Bose–Bose mixture on the two-sublattice bcc lattice at filling 1/4 + 1/4

Each site of the infinite two-sublattice bcc lattice (A sites at the corners of cubes and B sites at their centres) holds any number of bosons a and b, with n = n_a + n_b. An A site (1/2 of all) has 8 neighbours, and a B site has 8 neighbours.
H = −Σ_⟨ij⟩ K_ij + Σ u_i, with K_ij = a_i†a_j + ¼b_i†b_j + h.c. and u = 10n_a(n_a − 1) + 10n_b(n_b − 1) + 15n_a n_b, to which B sites add 12n.
Bound e, the lowest energy per site at mean density ⟨n_a⟩ = 1/4 and ⟨n_b⟩ = 1/4.

Bounds and percentage ranges are rounded outwards (lower ends down, upper ends up). Gaps and other percentages come from the printed numbers.

Anderson's bound writes H as a sum of overlapping cluster Hamiltonians h, each at least its lowest level. A chemical potential handles the density: replacing u by v = u + 1.84n_a − 1.84n_b shifts e by 0. Each h conserves N = Σ n, so small N can be diagonalized (levels at or near the minimum are rounded down, to certified floors). For the tail of large N, h is bounded by a sum of one-site floors, since K_ij ≤ κ_i + κ_j with κ = n_a + ¼n_b, and minimizing over the composition gives u ≥ (35/4)n² − 10n before the shift on B. Of the coefficients of n_a and n_b, the lower is used for n.
A bond, from A to B, has h = −K₁₂ + (1/8)v₁ + (1/8)v₂. On |0, ab⟩, |b, a⟩, |a, b⟩, |ab, 0⟩ it is [39/8, −1/4, −1, 0; −1/4, 3/2, 0, −1; −1, 0, 3/2, −1/4; 0, −1, −1/4, 15/8]. For N = 0…2 the lowest levels, with their (N_a, N_b), are 0, −0.2706 (0, 1), 0.598 (1, 1). For whole n the floor is 1.09375n² − 2.02n ≥ 2n − 3.665 on A and 1.09375n² − 0.52n ≥ 2n − 1.42625 on B, so h ≥ 2N − 5.09125, which is at least 0.9087 from N = 3 on. So e ≥ 4 × (−0.2706) ≥ −1.083.

Trial states bound e from above. The best Gutzwiller product of one-site states that was found has probabilities P(0), P(1), … ≈ 0.128, 0.842, 0.030, <0.001, … with |⟨a⟩| = 0.40 and |⟨b⟩| = 0.34 on A, and 0.903, 0.096, 0.001, <0.001, … with |⟨a⟩| = 0.30 and |⟨b⟩| = 0.07 on B. From its unrounded amplitudes, on-site energy 0.8583 and hopping −1.0238 give e ≤ −0.165. Products of clusters of 2 sites, holding 1/8 of the bonds, give −0.174. Those of 3 sites, holding 1/6 of the bonds, give −0.179.

In the table, a cluster's bonds first have equal weights within a class, each with its share of its ends. Then each u, n_a, n_b and bond gets its own weight. The chemical potential is optimized for every entry. Sectors up to the listed N are certified one by one, on symmetric states, which hold the lowest level by Perron–Frobenius. A star is all the bonds at one site. An asterisk means that the tail's floor is reached, so a higher N could do better. Gaps from the reweighted bounds to −0.179 are relative to T = 0.986, the size of the hopping energy in the cluster product.
clusters | sites | N ≤ | states in the largest sector | e ≥ (equal) | e ≥ (reweighted) | gap | seconds
bonds | 2 | 18 | 100 | −1.082 | −1.082 | 92% | 0.8
pairs of adjacent bonds | 3, 3 | 5 | 32 | −0.840 | −0.738 | 57% | 0.3
4-rings | 4, 4, 4 | 6 | 118 | −0.734 | −0.734 | 56% | 0.5
stars | 9, 9 | 13 | 8341 | −0.638* | −0.491* | 32% | 29

For the stars, leaving the weights of n, of u or of the bonds unoptimized gives −0.493, −0.492 or −0.491. With all weights free, also making equivalent sites agree on every P(n) up to n = 4 gives −0.469. Thus −0.469 ≤ e ≤ −0.179, and the Gutzwiller bound is too high by 1.4% to 31% of T.

With the hopping scaled by s, using reweighted 4-rings:
s | e ≥ | Gutzwiller e ≤
1/4 | −0.045 | 0.001
1/2 | −0.183 | 0.001
3/4 | −0.416 | −0.002
5/4 | −1.118 | −0.477
3/2 | −1.546 | −0.867
2 | −2.491 | −1.770
As e is concave in s, the true hopping energy at s = 1 is at least (−2.491 + 0.179)/1 = −2.312 and at most (−0.179 + 0.045)/0.75 < −0.178.